When does the finite-range well 1/√r + 1 first bind in four dimensions, ℓ = 0? Pointwise and averaged bounds

Take H = −∇² − g v(r) (ħ = 1, mass ½) in the continuum in four dimensions, with v(r) = 1/√r + 1 for r < 1 and v = 0 beyond. Bound states with ℓ = 0 appear at g = g₁, g₂, …. Write the radial function at zero energy as f, and bound g₁ by iterating from f₀ = 1. Compare the start 1 − r⁴/3, and the case of ℓ = 1.

Bounds are rounded outwards (lower ones down, upper ones up), and Temple's parameter ρ is rounded down. Errors and gaps come from the printed numbers.

Let h = Gf be the bounded solution of −h″ − 3h′/r = v f on r ≤ 1 with h′(1) = −2h(1), which joins on to the radial function 1/r² outside. G has a positive kernel and eigenvalues 1/gⱼ, so g₁ lies between the extremes of f/Gf for any positive f (Collatz–Wielandt). Put fₙ₊₁ = Gfₙ.

v f₀ = 1/√r + 1
f₁ = 7/12 − 4r^(3/2)/21 − r²/8
f₀/f₁ has its minimum 1/(7/12) = 12/7 ≈ 1.7143 at r = 0, and has its maximum 1/(15/56) = 56/15 ≈ 3.7333 at r = 1.
v f₁ = 7/(12√r) + 7/12 − 4r/21 − 53r^(3/2)/168 − r²/8
f₂ = 6995/28224 − r^(3/2)/9 − 7r²/96 + 4r³/315 + 53r^(7/2)/3234 + r⁴/192
f₁/f₂ has its minimum (7/12)/(6995/28224) = 16464/6995 ≈ 2.3537 at r = 0, and has its maximum (15/56)/(259/2640) = 4950/1813 ≈ 2.7303 at r = 1.
v f₂ = 6995/(28224√r) + 6995/28224 − r/9 − 53r^(3/2)/288 − 7r²/96 + 4r^(5/2)/315 + 1411r³/48510 + 745r^(7/2)/34496 + r⁴/192
f₃ = 42752273/439084800 − 6995r^(3/2)/148176 − 6995r²/225792 + r³/135 + 53r^(7/2)/5544 + 7r⁴/2304 − 16r^(9/2)/36855 − 1411r⁵/1697850 − 149r^(11/2)/284592 − r⁶/9216
f₂/f₃ has its minimum (6995/28224)/(42752273/439084800) ≈ 2.5454 at r = 0, and has its maximum (259/2640)/(84277069/2260177920) ≈ 2.6310 at r = 1. Then f₄ is found in the same way, but not written out.

G is symmetric, so aᵢ₊ⱼ = ∫₀¹ r³ v fᵢ fⱼ dr depends only on i + j, and each aₖ/aₖ₊₁ is a Rayleigh quotient above g₁.
a₀ = 2/7 + 1/4 = 15/28 ≈ 0.5357143
a₁ = 1/6 + 7/48 − 4/105 − 53/924 − 1/48 = 259/1320 ≈ 0.1962121, a₀/a₁ = 4950/1813 ≈ 2.730281
a₂ ≈ 0.074575606, a₁/a₂ ≈ 2.631050
a₃ ≈ 0.028532146, a₂/a₃ ≈ 2.613740
a₄ ≈ 0.010930585, a₃/a₄ ≈ 2.610304

Temple's inequality needs a number ρ ≤ g₂. Here Tr G = ∫₀¹ r v dr/2 = 7/12 ≈ 0.58333, so g₁ ≤ a₁/a₂ ≤ 2.632 gives g₂ ≥ 1/(7/12 − 1/2.632) ≥ 4.91. With ρ = 4.91, g₁ ≥ (ρaₖ₊₁ − aₖ)/(ρaₖ₊₂ − aₖ₊₁) if the numerator is positive, and k = 0 gives about 0.427687/0.169954. The row for fₙ gives the extremes of fₙ₋₁/fₙ, and then Temple's lower and Rayleigh's upper bound from the unrounded moments up to a₂ₙ, each pair with its relative gap.

iterate | least ratio | greatest | gap/g₁ | Temple | Rayleigh | gap/g₁
f₁ | 1.71 | 3.74 | 78% | 2.516 | 2.632 | 4.4%
f₂ | 2.35 | 2.74 | 15% | 2.6064 | 2.61031 | 0.15%
f₃ | 2.545 | 2.632 | 3.3% | 2.60927 | 2.609442 | 0.0066%
f₄ | 2.594 | 2.6138 | 0.76% | 2.6093950 | 2.6094028 | 0.00030%

A validated node count gives 2.60940087 < g₁ < 2.60940088, and g₂ ≈ 12.25. Measured from the middle of that interval, the last step divided the least ratio's error by 4.2 and Rayleigh's by 21. Knowing g₂ ≥ 12.2 would raise Temple's bound at f₂ to 2.609368, and cut its error from 0.12% to 0.0013%.

Starting instead from f₀ = 1 − r⁴/3:
v f₀ = 1/√r + 1 − r^(7/2)/3 − r⁴/3
f₁ = 52/99 − 4r^(3/2)/21 − r²/8 + 4r^(11/2)/495 + r⁶/144
f₀/f₁ has its minimum 1/(52/99) = 99/52 ≈ 1.9038 at r = 0, and has its maximum (2/3)/(1133/5040) = 3360/1133 ≈ 2.9656 at r = 1.
v f₁ = 52/(99√r) + 52/99 − 4r/21 − 53r^(3/2)/168 − r²/8 + 4r⁵/495 + 119r^(11/2)/7920 + r⁶/144
f₂ = 609557/2822400 − 208r^(3/2)/2079 − 13r²/198 + 4r³/315 + 53r^(7/2)/3234 + r⁴/192 − 4r⁷/31185 − 119r^(15/2)/564300 − r⁸/11520
f₁/f₂ has its minimum (52/99)/(609557/2822400) = 1254400/515779 ≈ 2.4320 at r = 0, and has its maximum (1133/5040)/(638101/7584192) = 8524692/3190505 ≈ 2.6719 at r = 1.
a₀ = 2/7 + 1/4 − 4/45 − 1/12 + 2/207 + 1/108 = 33247/86940 ≈ 0.3824132
a₁ = 1431926/9903465 ≈ 0.1445884, a₀/a₁ ≈ 2.644840
a₂ ≈ 0.05525583, a₁/a₂ ≈ 2.616708
So a₁/a₂ gives g₁ ≤ 2.6168, an error of 0.28% instead of 0.87%, and f₁/f₂ lies between 2.43 and 2.672, a gap of 9.3% instead of 15%.

For ℓ = 1, the radial function is r f, −h″ − 5h′/r = v f with h′(1) = −4h(1), and aᵢ₊ⱼ = ∫₀¹ r⁵ v fᵢ fⱼ dr. From f₀ = 1:
v f₀ = 1/√r + 1
f₁ = 7/24 − 4r^(3/2)/33 − r²/12
f₀/f₁ has its minimum 1/(7/24) = 24/7 ≈ 3.4286 at r = 0, and has its maximum 1/(23/264) = 264/23 ≈ 11.478 at r = 1.
v f₁ = 7/(24√r) + 7/24 − 4r/33 − 9r^(3/2)/44 − r²/12
f₂ = 1223/22176 − 7r^(3/2)/198 − 7r²/288 + 4r³/693 + 3r^(7/2)/385 + r⁴/384
f₁/f₂ has its minimum (7/24)/(1223/22176) = 6468/1223 ≈ 5.2886 at r = 0, and has its maximum (23/264)/(5171/443520) = 38640/5171 ≈ 7.4724 at r = 1.
a₀ = 2/11 + 1/6 = 23/66 ≈ 0.3484848
a₁ = 7/132 + 7/144 − 4/231 − 3/110 − 1/96 = 5171/110880 ≈ 0.04663600, a₀/a₁ = 38640/5171 ≈ 7.472442
a₂ = 3402043/506515680 ≈ 0.006716560, a₁/a₂ ≈ 6.943436
a₃ ≈ 0.000985894306, a₂/a₃ ≈ 6.812657
a₄ ≈ 0.000145528036, a₃/a₄ ≈ 6.774601
Tr G² = 373/14784 ≈ 0.025230 and g₁ ≤ a₁/a₂ ≤ 6.944 allow ρ = 14.9. Temple's quotient at f₂ is about 0.00797327/0.00118247, so the moments give 6.742 ≤ g₁ ≤ 6.775, while f₁/f₂ lies between 5.28 and 7.48. These gaps are 0.49% and 33% of the node count's g₁ ≈ 6.757.